Handy–Bessis bounds for the potential 6/r³ + 0.25r + r² (two dimensions, ℓ = 3)

A particle in two dimensions has H = p² + V(r), with V = 6/r³ + 0.25r + r² and ħ = 2m = 1. Its angular momentum is ℓ = 3. Bound the lowest level of this sector, E₀.

Bounds, including derived ones, are rounded outwards (lower ones down, upper ones up). Widths and widening factors come from the printed numbers.

The reduced radial function u obeys −u″ + Uu = Eu, with U = 6r⁻³ + 8.75r⁻² + 0.25r + r², and vanishes at the origin faster than any power. The lowest state has no node, so μₜ = ∫rᵗu dr are the moments of a positive measure. For a test function h, (H − E)h = R with
  R = −h″ + (r² + 0.25r + 8.75r⁻² + 6r⁻³ − E)h.
At E = E₀, ∫Ru dr = 0. Taking h = rᵗ for any integer t gives
  μₜ₊₂ + 0.25μₜ₊₁ − Eμₜ − 0.25(2t + 5)(2t − 7)μₜ₋₂ + 6μₜ₋₃ = 0
With μ₀ = 1, in terms of E, μ₁, μ₋₁, μ₂ and μ₋₂,
  μ₋₃ = (4E − μ₁ − 4μ₂ − 35μ₋₂)/24
  μ₋₄ = (−8 − 36E − 23μ₁ + 32Eμ₋₁ + 36μ₂ + 315μ₋₂)/192
  μ₃ = Eμ₁ − 8.75μ₋₁ − 0.25μ₂ − 6μ₋₂
  μ₋₅ = (−680 + 396E + 253μ₁ − 192μ₋₁ − 352Eμ₋₁ − 396μ₂ − 3465μ₋₂ + 768Eμ₋₂)/4608

Their Hankel matrix must be positive, also when weighted by r. Where that fails, some h has R > 0, which the integral above forbids at E₀. At E = 8.7,
  h = 60r³ − 550r² + 1770r − 2424 + 1700r⁻¹ − 600r⁻² + 100r⁻³ + r⁻⁴
  h″ = 360r − 1100 + 3400r⁻³ − 3600r⁻⁴ + 1200r⁻⁵ + 20r⁻⁶
  R = 60r⁵ − 535r⁴ + 1110.5r³ + 2803.5r² − 14140r + 17561.3 − 2652.5r⁻¹ − 5344r⁻² − 3938.75r⁻³ + 8541.3r⁻⁴ − 3925r⁻⁵ + 588.75r⁻⁶ + 6r⁻⁷
R is positive for r > 0, with minimum 4.4 at r ≈ 1.95. As h > 0 too, the local energy E + R/h exceeds E, and E₀ > 8.7 (Barta).
The table has the best bounds found as more moments are used, each with an exactly checked h. Diagonalization guides the search for E. The interval's width is relative to the first excitation energy in this sector, E₁ − E₀ ≈ 4.22.

moments | matrix size | E₀ | width | seconds
r⁻⁴ to r² | 4 | ≥ 7.3 | — | 0.03
r⁻⁵ to r³ | 5 | ≥ 7.6 | — | 0.03
r⁻⁶ to r⁴ | 6 | ≥ 7.9 | — | 0.05
r⁻⁷ to r⁵ | 7 | [8.9, 47.3] | 9.1 | 0.09
r⁻⁸ to r⁶ | 8 | [9.0, 10.9] | 0.45 | 0.08
r⁻⁹ to r⁷ | 9 | [9.10, 10.08] | 0.23 | 0.09
r⁻¹¹ to r⁹ | 11 | [9.49, 9.72] | 0.055 | 0.1
r⁻¹³ to r¹¹ | 13 | [9.581, 9.642] | 0.014 | 0.2
r⁻¹⁵ to r¹³ | 15 | [9.583, 9.5999] | 0.0040 | 0.3
r⁻¹⁷ to r¹⁵ | 17 | [9.5943, 9.5972] | 6.9×10⁻⁴ | 0.4
r⁻²¹ to r¹⁹ | 21 | [9.59544, 9.595575] | 3.2×10⁻⁵ | 0.8

With moments from r⁻¹¹ to r⁹: leaving out the matrix weighted by r widens the interval to [8.7, 11.0], by a factor of 10.

Let E* be the lowest level for ℓ = 4. With test functions h,
  R = −h″ + (r² + 0.25r + 15.75r⁻² + 6r⁻³ − E)h
  μₜ₊₂ + 0.25μₜ₊₁ − Eμₜ − 0.25(2t + 7)(2t − 9)μₜ₋₂ + 6μₜ₋₃ = 0
  μ₋₃ = (4E − μ₁ − 4μ₂ − 63μ₋₂)/24
  μ₋₄ = (−24 − 220E − 41μ₁ + 96Eμ₋₁ + 220μ₂ + 3465μ₋₂)/576
  μ₃ = Eμ₁ − 15.75μ₋₁ − 0.25μ₂ − 6μ₋₂
At E = 10.4,
  h = 30r³ − 300r² + 1094r − 1795 + 1490r⁻¹ − 600r⁻² + 100r⁻³ + r⁻⁴
  h″ = 180r − 600 + 2980r⁻³ − 3600r⁻⁴ + 1200r⁻⁵ + 20r⁻⁶
  R = 30r⁵ − 292.5r⁴ + 707r³ + 1598.5r² − 10043.85r + 14495.5 − 115.5r⁻¹ − 15441.25r⁻² + 8677.75r⁻³ + 3079.6r⁻⁴ − 3225r⁻⁵ + 595.75r⁻⁶ + 6r⁻⁷
R is positive for r > 0, with minimum 3.9 at r ≈ 2.13. Also h > 0, so E* > 10.4.
Moments from r⁻²¹ to r¹⁹ put E* in [11.31260, 11.312794], and E* − E₀ in [1.717025, 1.717354].